A one-dimensional cluster ABCD with contact forces

The real line holds one particle A of mass 1, one particle B of mass 1, one particle C of mass 1 and one particle D of mass 4. H = Σpᵢ²/2mᵢ + Σgᵢⱼδ(xᵢ − xⱼ) over six pairs (ħ = 1), where g(AB) = 2, g(AC) = 0, g(AD) = −2, g(BC) = −1, g(BD) = −2 and g(CD) = −1. Is ABCD stable, and where is the bottom E of its spectrum?

Decimal bounds, including those on the margin of stability, are rounded outwards (lower ones down, upper ones up). Percentages come from the printed bounds.

A pair of reduced mass μ has the cusp exp(−κ|x|), with κ = −μg: κ(AB) = −2 × 1/2 = −1, κ(AC) = 0 × 1/2 = 0, κ(AD) = 2 × 4/5 = 8/5, κ(BC) = 1 × 1/2 = 1/2, κ(BD) = 2 × 4/5 = 8/5 and κ(CD) = 1 × 4/5 = 4/5. So AD is bound at −½ × 8/5 × 2 = −8/5, BC is bound at −½ × 1/2 × 1 = −1/4, BD is bound at −½ × 8/5 × 2 = −8/5 and CD is bound at −½ × 4/5 × 1 = −2/5.

Hall–Post: the internal kinetic energy is the sum of the pairs' relative ones with weights (mᵢ + mⱼ)/7, and each weight divides that pair's energy. Dropping the AB repulsion leaves E ≥ −(8/5)/(5/7) − (1/4)/(2/7) − (8/5)/(5/7) − (2/5)/(5/7) = −1183/200 = −5.9150.

Barta: E is at least the least Hψ/ψ of any positive ψ. The product ψ of the six cusps cancels every δ, and decays in each gap at the rate a = Σκ of the pairs spanning it. With vᵢ = −∂ᵢ ln ψ/mᵢ, the twelve orderings up to reflection have
ordering | a | v | Hψ/ψ = −Σ½mv² | probability, rounded to sum to 1
ABCD | 3/5, 37/10, 4 | −3/5, −31/10, −3/10, 1 | −703/100 | 0.0251
ABDC | 3/5, 37/10, 13/10 | −3/5, −31/10, 3/5, 13/10 | −131/20 | 0.0771
ACBD | 3/5, 19/10, 4 | −3/5, −13/10, −21/10, 1 | −523/100 | 0.0488
ACDB | 3/5, 19/10, 11/10 | −3/5, −13/10, 1/5, 11/10 | −171/100 | 0.1775
ADBC | 3/5, 7/5, 13/10 | −3/5, −1/5, 1/10, 13/10 | −111/100 | 0.2038
ADCB | 3/5, 7/5, 11/10 | −3/5, −1/5, 3/10, 11/10 | −91/100 | 0.2408
BACD | 11/10, 37/10, 4 | −11/10, −13/5, −3/10, 1 | −603/100 | 0.0137
BADC | 11/10, 37/10, 13/10 | −11/10, −13/5, 3/5, 13/10 | −111/20 | 0.0421
BCAD | 11/10, 7/5, 4 | −11/10, −3/10, −13/5, 1 | −603/100 | 0.0361
BDAC | 11/10, 19/10, 13/10 | −11/10, −1/5, 3/5, 13/10 | −171/100 | 0.0819
CABD | 13/10, 19/10, 4 | −13/10, −3/5, −21/10, 1 | −523/100 | 0.0225
CBAD | 13/10, 7/5, 4 | −13/10, −1/10, −13/5, 1 | −623/100 | 0.0306
The least value, in ABCD, proves E ≥ −703/100 = −7.0300. The probabilities go as 1/Πa, and averaging with their unrounded values gives E ≤ −2.6675.

The v need not be a gradient. Squaring ∂ᵢ + mᵢvᵢ proves E ≥ −max Σ½mv² whenever the separation speeds of two neighbours, before and after their exchange, add up to at least −2g: −4 for AB, 0 for AC, 4 for AD, 2 for BC, 4 for BD and 2 for CD. The optimum rounds to this, with v reversed and negated in mirror images.
ordering | v | Σ½mv²
ABCD | −0.1, −2.17, −0.46, 0.68 | 3.39005
ABDC | −0.15, −2.24, 0.31, 1.17 | 3.3967
ACBD | −0.59, −1.5, −1.21, 0.82 | 3.3759
ACDB | −0.97, −1.32, 0.06, 2.03 | 3.4093
ADBC | −1.57, −0.3, 1.15, 1.63 | 3.40215
ADCB | −1.63, −0.19, 0.43, 1.95 | 3.39435
BACD | −0.2, −2.13, −0.49, 0.7 | 3.3885
BADC | −0.31, −2.22, 0.34, 1.15 | 3.4047
BCAD | −1.1, −0.16, −1.8, 0.76 | 3.393
BDAC | −1.66, −0.26, 1.18, 1.53 | 3.37965
CABD | −1.04, −0.13, −1.84, 0.76 | 3.39725
CBAD | −0.83, 0.23, −2.06, 0.67 | 3.3905
In ABDC, for instance, AB has −2.09 − 1.91 = −4 with BADC, BD has 2.55 + 1.45 = 4 with ADBC and DC has 0.86 + 1.14 = 2 with ABCD. Hence E ≥ −3.4093.

For an upper bound, let the rate in a gap depend freely on the two groups that it separates: a = 0.99 for A–BCD, 1.5 for B–ACD, 1.3 for C–ABD, 3.6 for D–ABC, 3.3 for AB–CD, 2.2 for AC–BD and 2 for AD–BC.
ordering | probability, rounded to sum to 1 | v | Σ½mv² | contacts Σga
ABCD | 0.0383 | −0.99, −2.31, −0.3, 0.9 | 4.823 | 1.98 − 3.3 − 3.6 = −4.92
ABDC | 0.1060 | −0.99, −2.31, 0.5, 1.3 | 4.503 | 1.98 − 6.6 − 1.3 = −5.92
ACBD | 0.0574 | −0.99, −1.21, −1.4, 0.9 | 3.822 | −2.2 − 7.2 = −9.4
ACDB | 0.1379 | −0.99, −1.21, 0.175, 1.5 | 2.408 | −2.2 − 3 = −5.2
ADBC | 0.1750 | −0.99, −0.2525, 0.7, 1.3 | 1.708 | −1.98 − 4 − 1.3 = −7.28
ADCB | 0.1516 | −0.99, −0.2525, 0.5, 1.5 | 1.868 | −1.98 − 2 − 1.5 = −5.48
BACD | 0.0253 | −1.5, −1.8, −0.3, 0.9 | 4.410 | 3 − 3.6 = −0.6
BADC | 0.0700 | −1.5, −1.8, 0.5, 1.3 | 4.090 | 3 − 6.6 − 1.3 = −4.9
BCAD | 0.0417 | −1.5, −0.5, −1.6, 0.9 | 4.150 | −1.5 − 7.2 = −8.7
BDAC | 0.1050 | −1.5, −0.175, 0.9, 1.3 | 2.436 | −3 − 4.4 = −7.4
CABD | 0.0437 | −1.3, −0.9, −1.4, 0.9 | 3.850 | 4.4 − 7.2 = −2.8
CBAD | 0.0481 | −1.3, −0.7, −1.6, 0.9 | 3.990 | −1.3 + 4 − 7.2 = −4.5
The unrounded entries give E ≤ −3.0317, and sums of 3, 8 and 24 such functions give −3.0850, −3.1330 and −3.1517 (1.1 s).

Against E ≤ −3.1517, relative gaps are 88% for Hall–Post, 123% for Barta and 7.7% for the unrounded v, whose bound is −3.3952 (20 ms). Dropping the AB repulsion lowers that to −4.412. Uncertified, the optimum's multipliers (and the trial state) give probability 0.132 (0.159) to ADBC, 0.110 (0.135) to ADCB and 0.115 (0.132) to ACDB, the trial state's three likeliest orderings, while ⟨δ⟩ is 0.15 (0.38) for AB, 0.45 (0.52) for AC, 1.16 (1.11) for AD, 0.85 (0.86) for BC, 1.43 (1.46) for BD and 1.06 (1.08) for CD.

The same bound on the fragments gives thresholds of at least −2.7666 for A + BCD, at least −2.4016 for C + ABD, at least −2.0132 for B + ACD, −37/20 for AD + BC, −8/5 for AC + BD, −2/5 for AB + CD and at least −0.2501 for D + ABC. So ABCD is stable, by at least 0.3851, or about 12% of |E|.